The Hartree–Fock weight in CH₂CHCHCHCHCHCHS, from energy moments

C₇H₈S is the planar all-trans zigzag CH₂–CH–CH–CH–CH–CH–CH–S, numbered 1 to 8 in that order. Its chain bonds lie in the yz plane at ±30° to +y, with the even atoms towards +z, and all its angles are 120°. It has C1–C2 = 1.35, C2–C3 = 1.45, C3–C4 = 1.37, C4–C5 = 1.44, C5–C6 = 1.37, C6–C7 = 1.44, C7–S8 = 1.65 and C–H = 1.09 Å. Ĥ is the Coulomb Hamiltonian of 8 π electrons (58 more are frozen) in 8 orbitals: π₁² π₂² π₃² π₄² of Hartree–Fock (RHF) in cc-pVDZ, and the 4 virtual π combinations closest to the STO-3G space. Its rounded integrals define a finite-basis problem, not the continuum one. Energies are in mEh, with totals counted from E(RHF) = −667.215 Eh. The Fock levels are π₁ −494, π₂ −445 (21% on C2), π₃ −375 (27% on S8), π₄ −290 (23% on S8), π₅ 92 (22% each on C7 and S8), π₆ 210, π₇ 322 and π₈ 396 (23% on C4). Percentages are uncertified weights of orbitals on atoms and, below, of vectors in excitations i → a of the RHF determinant (only the largest are listed).

ψ is the lowest of 1764 ¹A′ states (in Cs), with energy E₀. Bound w = |⟨Φ|ψ⟩|², for the RHF determinant Φ, from its Lanczos coefficients a_k (diagonal) and b_k, which encode its energy moments, and a sharp floor under the second level. Bounds are rounded outwards. Widths are taken from the printed bounds; other table entries, intermediate steps and diagnostics use unrounded values.

As exceptions, (V/D)², the share of the variance and the share of the slack come from the printed numbers.

The second ¹A′ level (23% π₄² → π₅²), rounded down, is β = 133. A verified Cholesky factorization of Ĥ − β plus a rank-one term proves that only ψ lies below it (this step needs the whole matrix, and is not timed below). So w is Φ's whole weight below 133. These are the heaviest excitations in ψ, each with the norm V and mean energy D of its part of ĤΦ, and the first-order weight (V/D)² (all uncertified):
excitation | coupling V | energy D | (V/D)² | weight in ψ
π₄² → π₅² | 47 | 450 | 0.011 | 0.015
π₃ π₄ → π₅ π₆ | 61 | 732 | 0.0069 | 0.014
π₂ π₄ → π₅ π₇ | 55 | 868 | 0.0040 | 0.0090
π₁ π₄ → π₅ π₈ | 58 | 933 | 0.0039 | 0.0089
π₃² → π₅² | 46 | 641 | 0.0051 | 0.0054

Their V² make up 22% of the variance, b₁² = 255.31². With a₁ = 0, Cantelli's inequality gives w ≥ 133²/(133² + 255.31²) ≈ 0.213. Next, a₂ = 734.15, so the Ritz values are 367.075 ∓ √(367.075² + 255.31²) = −80.06 and 814.21. As E₀ is below the first, averaging (Ĥ − 814.21)² in Φ gives w ≤ (255.31² + 814.21²)/894.27² ≈ 0.911 (Gauss). For the other side, the pivots of the Lanczos matrix minus β start from d₁ = −133, with d₂ = 734.15 − 133 + 255.31²/133 = 1091.2. Closing the chain with a* = β + b₂²/d₂ = 133 + 388.04²/1091.2 = 271.0 makes β an eigenvalue, with the levels −132.2, 133 and 1004.4 (Gauss–Radau) and the lowest eigenvector (1, −0.5179, 0.4984). No spectrum with these moments has less weight below β (Chebyshev–Markov–Stieltjes), so w ≥ 1/(1 + 0.5179² + 0.4984²) ≈ 0.659.

Repeating this for 10 steps (41 ms to find a_k and b_k), the lowest levels also enclose E₀ (Lehmann, Ritz). The last column uses the uncertified w = 0.8525:
k | a_k | b_k | d_k | a* | E₀ ≥ | E₀ ≤ | w ≥ | w ≤ | width/(1 − w)
1 | 0 | 255 | −133 | −357 | −490.2 | 0 | 0.213 | 1 | 5.3
2 | 734 | 388 | 1091 | 271 | −132.3 | −80.0 | 0.659 | 0.911 | 1.7
3 | 1233 | 576 | 962 | 477 | −102.1 | −91.5 | 0.805 | 0.878 | 0.49
4 | 1418 | 773 | 940 | 769 | −97.4 | −94.1 | 0.838 | 0.866 | 0.19
5 | 1610 | 827 | 841 | 946 | −96.4 | −95.1 | 0.847 | 0.860 | 0.088
6 | 1830 | 886 | 884 | 1021 | −96.02 | −95.57 | 0.8504 | 0.8558 | 0.037
7 | 1822 | 834 | 801 | 1001 | −95.92 | −95.75 | 0.8516 | 0.8539 | 0.016
8 | 1897 | 929 | 896 | 1096 | −95.879 | −95.818 | 0.85212 | 0.85308 | 0.0065
9 | 2076 | 968 | 980 | 1089 | −95.865 | −95.841 | 0.85234 | 0.85275 | 0.0028
10 | 2063 | 914 | 974 | 990 | −95.8587 | −95.8504 | 0.85244 | 0.85261 | 0.0012

At k = 3, 65% of the slack is in the lower bound, whose spectrum puts 0.11 at 133. The true second level has 0.0036, and the heaviest excited levels have 0.019 at 164 (78% π₄ → π₅), 0.016 at 344 (28% π₃ → π₆) and 0.012 at 615 (6.3% π₂ π₄ → π₅ π₈), uncertified. Lowering β to 19 or −50 would leave w ≥ 0.670 or 0.281. Knowing E₀ = −95.85 would give Eckart's w ≥ 133/228.85 ≈ 0.581, and Gordon's w ≤ 1/(1 + (95.85/255.31)²) ≈ 0.877, and then [0.819, 0.861] at k = 2, [0.8461, 0.8557] at k = 3 and [0.8506, 0.8537] at k = 4.

Varying C4–C5, with new orbitals each time:
C4–C5 | b₁ | a₂ | b₂ | β | w ≥ (Cantelli) | w at k = 2 | w later | heaviest excitation
1.30 Å | 254 | 751 | 402 | 115 | 0.170 | [0.623, 0.915] | [0.8460, 0.8497] at k = 7 | 2.5% π₄² → π₅²
1.44 Å | 255 | 734 | 388 | 133 | 0.213 | [0.659, 0.911] | [0.8516, 0.8539] at k = 7 | 1.5% π₄² → π₅²
1.60 Å | 257 | 721 | 380 | 151 | 0.256 | [0.685, 0.907] | [0.8521, 0.8560] at k = 6 | 1.1% π₃ π₄ → π₅ π₆
1.70 Å | 258 | 715 | 378 | 161 | 0.279 | [0.696, 0.906] | [0.8521, 0.8554] at k = 6 | 0.87% π₃ π₄ → π₅ π₆